The fourth gap of the optical superlattice 2.5 cos 2x + 4 cos 4x

An atom on the infinite line has H = −d²/dx² + V with V = 2.5 cos 2x + 4 cos 4x, of period π, in recoil units. Bound the gap between bands 4 and 5.

Bounds are rounded outwards (lower ones down, upper ones up). Percentages, and bounds on the gap for this V, come from the printed numbers.

V is even, so by Floquet theory gap n lies between the levels aₙ and bₙ that grow out of cos nx and sin nx. Here they are a₄ and b₄, of period π. Subdividing the period proves V ≥ v = −4.2, against −6.5 from the amplitudes alone.

a₄ is the third level among 1, cos 2x, cos 4x, …, where
V × 1 = 2.5 cos 2x + 4 cos 4x
V cos 2x = 1.25 + 2 cos 2x + 1.25 cos 4x + 2 cos 6x
V cos 4x = 2 + 1.25 cos 2x + 1.25 cos 6x + 2 cos 8x
V cos 6x = 2 cos 2x + 1.25 cos 4x + 1.25 cos 8x + 2 cos 10x
Twice the mean of f(H − E)g, for f and g up to cos 6x, is the matrix

  [−2E, 2.5, 4, 0]
  [2.5, 6 − E, 1.25, 2]
  [4, 1.25, 16 − E, 1.25]
  [0, 2, 1.25, 36 − E]

At E = 16.593 its pivots in Gaussian elimination (exact in sign) are −33.2, −10.4, 0.120 and −0.111. As three are negative, min–max gives a₄ < 16.593. On the omitted waves H − E ≥ q² + v − E, where q ≥ 8 is the wave number. So the Schur complement is at least the matrix minus Σ uuᵀ/(q² + v − E), with u each wave's column of couplings. For the lower bound take E = 16.512:

omitted | u | denominator
cos 8x | (0, 0, 2, 1.25) | 64 − 4.2 − 16.512 = 43.288
cos 10x | (0, 0, 0, 2) | 100 − 4.2 − 16.512 = 79.288

The entries that change are
(3, 3): −0.512 − 4/43.288 ≈ −0.604404
(3, 4): 1.25 − 2.5/43.288 ≈ 1.192247
(4, 4): 19.488 − 1.5625/43.288 − 4/79.288 ≈ 19.401456

The pivots become −33.0, −10.3, 0.114 and 0.177. As only two are negative, a₄ ≥ 16.512.

b₄ is the second level among sin 2x, sin 4x, sin 6x, …, where
V sin 2x = −2 sin 2x + 1.25 sin 4x + 2 sin 6x
V sin 4x = 1.25 sin 2x + 1.25 sin 6x + 2 sin 8x
V sin 6x = 2 sin 2x + 1.25 sin 4x + 1.25 sin 8x + 2 sin 10x
V sin 8x = 2 sin 4x + 1.25 sin 6x + 1.25 sin 10x + 2 sin 12x
Up to sin 8x the matrix is

  [2 − E, 1.25, 2, 0]
  [1.25, 16 − E, 1.25, 2]
  [2, 1.25, 36 − E, 1.25]
  [0, 2, 1.25, 64 − E]

At E = 15.936 its pivots are −13.9, 0.176, 8.75 and −0.300. As two are negative, b₄ < 15.936. For the lower bound take E = 15.935:

omitted | u | denominator
sin 10x | (0, 0, 2, 1.25) | 100 − 4.2 − 15.935 = 79.865
sin 12x | (0, 0, 0, 2) | 144 − 4.2 − 15.935 = 123.865

The entries that change are
(3, 3): 20.065 − 4/79.865 ≈ 20.01492
(3, 4): 1.25 − 2.5/79.865 ≈ 1.21870
(4, 4): 48.065 − 1.5625/79.865 − 4/123.865 ≈ 48.01314

The pivots become −13.9, 0.177, 8.77 and 0.0348. As only one is negative, b₄ ≥ 15.935.

So 0.576 ≤ a₄ − b₄ ≤ 0.658. With other numbers of waves in each sector:

waves | b₄ | a₄ | uncertainty/gap | time
3 | [15.928, 16.011] | [16.47, 16.71] | 55% | 2 ms
4 | [15.93505, 15.93554] | [16.512, 16.593] | 14% | 2 ms
5 | [15.935079, 15.935127] | [16.51969, 16.52024] | 0.10% | 2 ms
6 | [15.93508102, 15.93508119] | [16.519725, 16.519772] | 0.0081% | 2 ms
7 | [15.93508102, 15.93508104] | [16.51972686, 16.51972704] | 3.4×10⁻⁵% | 2 ms

The gap therefore lies in [0.58464582, 0.58464602].

Perturbatively, a₄ − b₄ is about twice the amplitude for scattering from wave number −4 to 4. Keeping only forward steps:
−4 → −2 → 0 → 2 → 4: 1.25×1.25×1.25×1.25/(12×16×12) ≈ 0.00106
−4 → −2 → 0 → 4: 1.25×1.25×2/(12×16) ≈ 0.0163
−4 → −2 → 2 → 4: 1.25×2×1.25/(12×12) ≈ 0.0217
−4 → 0 → 2 → 4: 2×1.25×1.25/(16×12) ≈ 0.0163
−4 → 0 → 4: 2×2/16 ≈ 0.250
Twice their sum is about 0.611, which is 1.05 times the true value.

Changing one amplitude:

amplitude of cos 4x | a₄ − b₄
−4 | [0.379, 0.380]
0 | [0.00209, 0.00210]
2 | [0.177, 0.178]
4 | [0.584, 0.585]
8 | [1.96, 1.97]
12 | [3.88, 3.89]